An image state outside a dielectric

The image charge is 0.25, and its plane lies β = 0.5 behind the wall, so v = 0.0625/(z + 0.5). In atomic units H = −½ d²/dz² + V on the continuum z > 0, with a hard wall at 0 and V = −v. Enclose E, the second level.

Bounds are rounded outwards (lower ones down, upper ones up), and coefficients so as to lower each tangent and raise the parabola. Gaps and percentages come from the printed numbers.

Near 0, v ≈ 0.125 − 0.25z, and far out v ≈ 0.0625/z − 0.03125/z². Since V ≥ −0.0625/z, the Coulomb level with one node, n = 2, gives E ≥ −0.0625²/(2·2²) = −1/2048. V is convex in 1/z, so it lies above its tangent at z = 63, −0.0000078 − 0.06152/z. Hence E ≥ −0.0000078 − 0.06152²/(2·2²) ≥ −0.0004809. V is concave in z², so it lies below the parabola −0.0004671 + 0.000000003887z² that touches at z = 200. Its frequency is ω = √0.000000007774, so E ≤ −0.0004671 + 3.5ω ≤ −0.0001585.

Some values, each from the unrounded v:
z | z·v | V | tangent | parabola
3 | 0.0536 | −0.0179 | −0.0205 | −4.67e-4
10 | 0.0595 | −0.00595 | −0.00616 | −4.67e-4
30 | 0.0615 | −0.00205 | −0.00206 | −4.64e-4
50 | 0.0619 | −0.00124 | −0.00124 | −4.57e-4
80 | 0.0621 | −7.76e-4 | −7.77e-4 | −4.42e-4
100 | 0.0622 | −6.22e-4 | −6.23e-4 | −4.28e-4
200 | 0.0623 | −3.12e-4 | −3.15e-4 | −3.12e-4
300 | 0.0624 | −2.08e-4 | −2.13e-4 | −1.17e-4
500 | 0.0624 | −1.25e-4 | −1.31e-4 | 5.05e-4

Temple's E ≥ ⟨H⟩ − variance/(ρ − ⟨H⟩) needs a floor ρ under all but two levels. The tangent at z = 150, with n = 3, gives −0.0000014 − 0.06209²/(2·3²) ≥ −0.0002156. That is used as ρ.

Lehmann's and Ritz's bounds from z (1 + αz)exp(−αz), with a geometric sequence of α chosen afresh in each row. The moments (uncertified) are Ritz's, and the variance is that of the mixture with the highest Temple bound. Gaps are relative to the binding at the best upper bound.
functions | first α | ratio | ⟨z⟩ | ⟨v⟩ | variance | lower | upper | gap/binding | seconds, given the α
2 | 0.02 | 1.2 | 181 | 4.17e-4 | 2.6e-8 | −0.00054 | −0.00032 | 0.47 | 0.02
3 | 0.013 | 2 | 108 | 7.67e-4 | 1.4e-8 | −0.000499 | −0.000443 | 0.12 | 0.02
4 | 0.02 | 3 | 125 | 7.16e-4 | 8.4e-9 | −0.000480 | −0.000443 | 0.080 | 0.02
6 | 0.008 | 3 | 103 | 9.04e-4 | 1.7e-9 | −0.0004666 | −0.0004626 | 0.0086 | 0.03
9 | 0.007 | 2 | 100 | 9.11e-4 | 4.6e-10 | −0.00046404 | −0.00046385 | 4.1e-4 | 0.04
13 | 0.02 | 1.5 | 101 | 9.07e-4 | 6.1e-12 | −0.0004639025 | −0.0004638979 | 9.9e-6 | 0.05
18 | 0.03 | 1.3 | 101 | 9.07e-4 | 1.2e-13 | −0.00046389939 | −0.00046389891 | 1.0e-6 | 0.06

So −0.00046389939 ≤ E ≤ −0.00046389891. Half of the variance comes from z < 55 with two functions, and from z < 0.64 with 18. Relative to the binding energy, the earlier lower bounds fall short of the best upper one by 5.3% (Coulomb) and 3.7% (tangent). The state is bound by about 12.6 meV, 5.3 nm above the wall on average.

Varying β:
β | tangent | parabola | lower | upper
0.175 | −0.0004858 | −0.000159 | −0.00047866 | −0.00047864
0.35 | −0.0004833 | −0.0001587 | −0.00047034 | −0.00047033
0.5 | −0.0004809 | −0.0001585 | −0.00046390 | −0.00046389
0.7 | −0.0004781 | −0.0001581 | −0.00045609 | −0.00045607
1.4 | −0.0004684 | −0.0001571 | −0.00043333 | −0.00043332